How much do the electrons of Po¹⁹⁺ repel?

The polonium ion Po¹⁹⁺ has 65 electrons and a fixed nucleus, with H = Σᵢ(−½∇ᵢ² − 84/rᵢ) + W (continuum, nonrelativistic, atomic units), where W sums 1/rᵢⱼ over 2080 pairs. Bound ⟨W⟩ and ⟨Σ1/rᵢ⟩ in an exact ground state, of energy E.

Bounds are rounded outwards (lower ones down, upper ones up). The gap and percentages come from the printed numbers.

The Hartree–Fock determinant [Kr] 4d¹⁰ 4f¹⁴ 5s² 5p³ ⁴S° gives E ≤ −20547. So for any number t, a lower bound L on H + tW gives, in the ground state, t⟨W⟩ ≥ L − E ≥ L + 20547. Smearing the 65 electrons to Gaussians of width s lowers their repulsion, and their difference from a screening charge (charges q shaped like exp(−r²/a²)) has a positive Coulomb energy. Dropping that square gives Onsager's inequality W ≥ Σᵢu(rᵢ) − D, with u(r) = maxₛ[Σq erf(r/√(a² + s²))/r − 1/(√(2π)s)] and D = ΣΣqq′/√(π(a² + a′²)). That leaves independent electrons, whose lowest levels we add up. At t = 0, (q, a) = (2.1, 0.019), (8, 0.059), (19.2, 0.16), (34.9, 0.4) gives D ≤ 7004.61 (the unrounded sum of self-energies near 92.6, 433, 919, 1215 and cross terms near 306, 282, 207, 1016, 779, 1755). At a few radii, with one term for each Gaussian and the smeared electron's self-energy last, adding the terms as rounded:

r | best s | u(r) | screened charge 84 − ru
0.01 | 0.012 | 99 + 149 + 135 + 98 − 33 = 448 | 79.5
0.03 | 0.018 | 63 + 136 + 133 + 98 − 22 = 408 | 71.8
0.1 | 0.038 | 21.0 + 76.5 + 117.2 + 96.0 − 10.5 = 300.2 | 54.0
0.3 | 0.088 | 7.0 + 26.7 + 62.7 + 81.4 − 4.5 = 173.3 | 32.0
1 | 0.36 | 2.10 + 8.00 + 19.19 + 34.60 − 1.11 = 62.78 | 21.2

Lower bounds on the filled levels of −½∇² − 84/r + u are 1s² −3096.42, 2s² −543.54, 2p⁶ −526.23, 3s² −145.07, 3p⁶ −136.50, 3d¹⁰ −120.15, 4s² −46.27, 4p⁶ −42.35, 4d¹⁰ −34.98, 4f¹⁴ −24.78, 5s² −20.25, 5p³ −18.68, so E ≥ −13887.84 − 7004.61 ≥ −20893. That gap, 346 or 1.7% of the upper bound's size, gets divided by t, so t can't be small, while a large t distorts the atom.

The ground state's kinetic energy is |E| (virial theorem), so rescaling it gives the sharper 2|E| − t⟨W⟩ ≤ 2√(|E||L|). As |E| − √(|E||L|) grows with |E| here, 20547 may stand for |E|. The table shows both versions.

t | L | ⟨W⟩, plain | ⟨W⟩, rescaled
−1 | −28930 | ≤ 8383 | ≤ 7668
−0.95 | −28461 | ≤ 8331 | ≤ 7654
−0.7 | −26217 | ≤ 8100 | ≤ 7608
−0.5 | −24549 | ≤ 8004 | ≤ 7649
−0.3 | −22996 | ≤ 8164 | ≤ 7934
−0.2 | −22263 | ≤ 8580 | ≤ 8408
−0.1 | −21562 | ≤ 10150 | ≤ 10028
0.07 | −20445 | ≥ 1457 | ≥ 1458
0.15 | −19952 | ≥ 3966 | ≥ 3995
0.2 | −19657 | ≥ 4450 | ≥ 4499
0.3 | −19102 | ≥ 4816 | ≥ 4904
0.5 | −18150 | ≥ 4794 | ≥ 4942
0.7 | −17386 | ≥ 4515 | ≥ 4704

At t = −0.7, with u and D multiplied by 0.3, (q, a) = (2.4, 0.02), (8.4, 0.06), (23.4, 0.15), (30.5, 0.29) gives 0.3D ≤ 2759.49 (the unrounded sum of self-energies near 34.5, 141, 437, 384 and cross terms near 108, 126, 85.2, 412, 293, 740) and, per electron, the lower bounds 1s² −3376.13, 2s² −761.16, 2p⁶ −755.08, 3s² −303.40, 3p⁶ −299.90, 3d¹⁰ −293.29, 4s² −157.89, 4p⁶ −155.92, 4d¹⁰ −152.21, 4f¹⁴ −147.13, 5s² −96.68, 5p³ −95.57, so H + tW ≥ −23457.45 − 2759.49 ≥ −26217. Hence ⟨W⟩ ≤ 2(20547 − √(20547 × 26217))/(−0.7) ≤ 7608.

At t = 0.5, with u and D multiplied by 1.5, (q, a) = (4.5, 0.029), (17, 0.11), (25, 0.39), (11.6, 1.5) gives 1.5D ≤ 7000.56 (the unrounded sum of self-energies near 418, 1572, 959, 53.7 and cross terms near 1138, 487, 58.9, 1775, 222, 317) and, per electron, the lower bounds 1s² −2980.82, 2s² −463.23, 2p⁶ −439.25, 3s² −99.41, 3p⁶ −88.72, 3d¹⁰ −68.29, 4s² −18.75, 4p⁶ −14.75, 4d¹⁰ −7.66, 5s² −1.86, 5p⁶ −0.75, 11 at the edge of the continuum −0.01, so H + tW ≥ −11148.57 − 7000.56 ≥ −18150. Hence ⟨W⟩ ≥ 2(20547 − √(20547 × 18150))/0.5 ≥ 4942.

So 4942 ≤ ⟨W⟩ ≤ 7608, around the determinant's 6747. The width is 40% of that value and 7.7 times the energy gap, and rescaling removed 16% of the plain interval. The virial theorem also gives 84⟨Σ1/rᵢ⟩ = ⟨W⟩ + 2|E|, so ⟨Σ1/rᵢ⟩ is between (4942 + 41094)/84 ≥ 548 and (7608 + 41786)/84 ≤ 589. The determinant has 2 × 83.5 + 2 × 19.7 + 6 × 19.8 + 2 × 7.7 + 6 × 7.7 + 10 × 7.6 + 2 × 3.4 + 6 × 3.3 + 10 × 3.2 + 14 × 2.9 + 2 × 1.6 + 3 × 1.6 ≈ 570, subshell by subshell. The ratio of repulsion to nuclear attraction, ⟨W⟩/(⟨W⟩ + 2|E|), lies between 0.105 and 0.157.